How many s, p, d, f and g electrons does the actinium atom have?

The actinium atom has 89 electrons and a fixed nucleus, with H = Σᵢ(−½∇ᵢ² − 89/rᵢ) + W (continuum, nonrelativistic, atomic units), where W sums 1/rᵢⱼ over 3916 pairs. Let n count the electrons with orbital angular momentum l. Bound ⟨n⟩ in an exact ground state, of energy E.

Bounds are rounded outwards (lower ones down, upper ones up). The gap and percentages come from the printed numbers.

The Hartree–Fock determinant [Rn] 6d² 7s ⁴F gives E ≤ −23722. So for any number t, a lower bound L on H + tn gives, in the ground state, t⟨n⟩ ≥ L − E ≥ L + 23722. Smearing the 89 electrons to Gaussians of width s lowers their repulsion, and their difference from a screening charge (charges q shaped like exp(−r²/a²)) has a positive Coulomb energy. Dropping that square gives Onsager's inequality W ≥ Σᵢu(rᵢ) − D, with u(r) = maxₛ[Σq erf(r/√(a² + s²))/r − 1/(√(2π)s)] and D = ΣΣqq′/√(π(a² + a′²)). That leaves independent electrons, whose lowest levels we add up. At t = 0, (q, a) = (4.1, 0.025), (15.9, 0.093), (38.7, 0.29), (28.4, 1) gives D ≤ 9223.41 (the unrounded sum of self-energies near 268, 1084, 2060, 322 and cross terms near 764, 615, 131, 2280, 507, 1191). At a few radii, with one term for each Gaussian and the smeared electron's self-energy last, adding the terms as rounded:

r | best s | u(r) | screened charge 89 − ru
0.01 | 0.012 | 160 + 191 + 150 + 32 − 33 = 500 | 84.0
0.03 | 0.017 | 115 + 184 + 150 + 32 − 23 = 458 | 75.3
0.1 | 0.036 | 40.9 + 134.2 + 143.8 + 31.9 − 11.1 = 339.7 | 55.0
0.3 | 0.085 | 13.7 + 53.0 + 108.3 + 31.0 − 4.7 = 201.3 | 28.6
1 | 0.31 | 4.10 + 15.90 + 38.67 + 23.38 − 1.29 = 80.76 | 8.2
3 | 1.2 | 1.37 + 5.30 + 12.89 + 9.40 − 0.33 = 28.63 | 3.1
10 | 4.2 | 0.410 + 1.589 + 3.867 + 2.837 − 0.095 = 8.608 | 2.9

Lower bounds on the filled levels of −½∇² − 89/r + u are 1s² −3475.57, 2s² −603.26, 2p⁶ −584.72, 3s² −151.58, 3p⁶ −142.15, 3d¹⁰ −124.17, 4s² −38.04, 4p⁶ −33.67, 4d¹⁰ −25.42, 4f¹⁴ −13.97, 5s² −8.49, 5p⁶ −6.78, 5d¹⁰ −3.79, 6s² −1.47, 6p⁶ −1.06, 6d³ −0.54, so E ≥ −14898.10 − 9223.41 ≥ −24122. That gap, 400 or 1.7% of the upper bound's size, gets divided by t, so t can't be small, while a large t distorts the atom.

The term tn shifts every level of one l by t, so t > 0 bounds the count from below and t < 0 from above. Each time the screening is refitted and the levels are refilled. An l that the determinant leaves empty is only lowered. The table has the best t tried from a round series, and, if that gives information, a smaller and a larger one.

l | t | L | count
s | 100 | −23427 | ≥ 2.9
s | 200 | −22918 | ≥ 4.0
s | 500 | −21717 | ≥ 4.0
s | −20 | −24639 | ≤ 45.9
s | −50 | −25819 | ≤ 42.0
s | −100 | −28484 | ≤ 47.7
p | 70 | −23026 | ≥ 9.9
p | 150 | −22067 | ≥ 11.0
p | 300 | −21132 | ≥ 8.6
p | −20 | −24959 | ≤ 61.9
p | −50 | −26575 | ≤ 57.1
p | −100 | −29958 | ≤ 62.4
d | 70 | −23085 | ≥ 9.1
d | 150 | −22309 | ≥ 9.4
d | 300 | −22251 | ≥ 4.9
d | −15 | −24773 | ≤ 70.1
d | −30 | −25548 | ≤ 60.9
d | −70 | −28071 | ≤ 62.2
f | 3000 | −23820 | ≥ −0.1 (no information)
f | −20 | −24861 | ≤ 57.0
f | −50 | −26290 | ≤ 51.4
f | −100 | −29293 | ≤ 55.8
g | −15 | −24381 | ≤ 44.0
g | −30 | −24852 | ≤ 37.7
g | −70 | −26747 | ≤ 43.3

With the p levels raised by 150, (q, a) = (3.7, 0.024), (14.6, 0.088), (32.9, 0.26), (35.1, 0.92) gives D ≤ 8705.80 and, per electron, the lower bounds 1s² −3489.25, 2s² −614.34, 2p⁶ −446.28, 3s² −160.51, 3d¹⁰ −133.58, 4s² −44.28, 4d¹⁰ −31.75, 4f¹⁴ −20.48, 5s² −11.01, 5d¹⁰ −5.91, 6s² −2.15, 5f¹⁴ −1.92, 3p⁶ −1.27, 6d⁷ −0.92, so H + tn ≥ −13360.82 − 8705.80 ≥ −22067. Compared with t = 0, the filling has 14 more in 5f and 4 more in 6d, with 6 fewer in 4p, 6 fewer in 5p and 6 fewer in 6p. Hence the p count is ≥ (−22067 + 23722)/150 ≥ 11.0.

With the d levels raised by 150, (q, a) = (5.1, 0.028), (16.9, 0.11), (29.7, 0.32), (33, 1) gives D ≤ 7871.90 and, per electron, the lower bounds 1s² −3511.52, 2s² −636.10, 2p⁶ −618.17, 3s² −176.14, 3p⁶ −167.32, 4s² −53.34, 4p⁶ −49.13, 4f¹⁴ −30.69, 5s² −15.53, 5p⁶ −13.63, 5f¹⁴ −5.74, 6s² −4.05, 6p⁶ −3.34, 7s² −1.53, 7p⁶ −1.33, 3d¹⁰ −1.14, 5g −1.10, so H + tn ≥ −14436.46 − 7871.90 ≥ −22309. Compared with t = 0, the filling has 14 more in 5f, 1 more in 5g, 2 more in 7s and 6 more in 7p, with 10 fewer in 4d, 10 fewer in 5d and 3 fewer in 6d. Hence the d count is ≥ (−22309 + 23722)/150 ≥ 9.4.

With the g levels lowered by 30, (q, a) = (4.5, 0.027), (18.5, 0.1), (37.4, 0.35), (26.1, 1.7) gives D ≤ 8044.00 and, per electron, the lower bounds 1s² −3497.54, 2s² −623.80, 2p⁶ −605.12, 3s² −171.70, 3p⁶ −162.38, 3d¹⁰ −144.59, 4s² −53.07, 4p⁶ −48.75, 4d¹⁰ −40.72, 5g¹⁸ −33.64, 6g¹⁸ −30.40, 7g⁷ −30.25, so H + tn ≥ −16807.29 − 8044.00 ≥ −24852. Compared with t = 0, the filling has 18 more in 5g, 18 more in 6g and 7 more in 7g, with 14 fewer in 4f, 2 fewer in 5s, 6 fewer in 5p, 10 fewer in 5d, 2 fewer in 6s, 6 fewer in 6p and 3 fewer in 6d. Hence the g count is ≤ (−24852 + 23722)/(−30) ≤ 37.7.

Taking the best rows, and that each count lies between 0 and 89:

l | determinant | certified
s | 2 + 2 + 2 + 2 + 2 + 2 + 1 | 4.0 to 42.0
p | 6 + 6 + 6 + 6 + 6 | 11.0 to 57.1
d | 10 + 10 + 10 + 2 | 9.4 to 60.9
f | 14 | 0.0 to 51.4
g | 0 | 0.0 to 37.7

The lower bounds account for 24.4 of the 89 electrons, or 27%. The table shows a positive mean count for s, p and d, and leaves that open for f and g.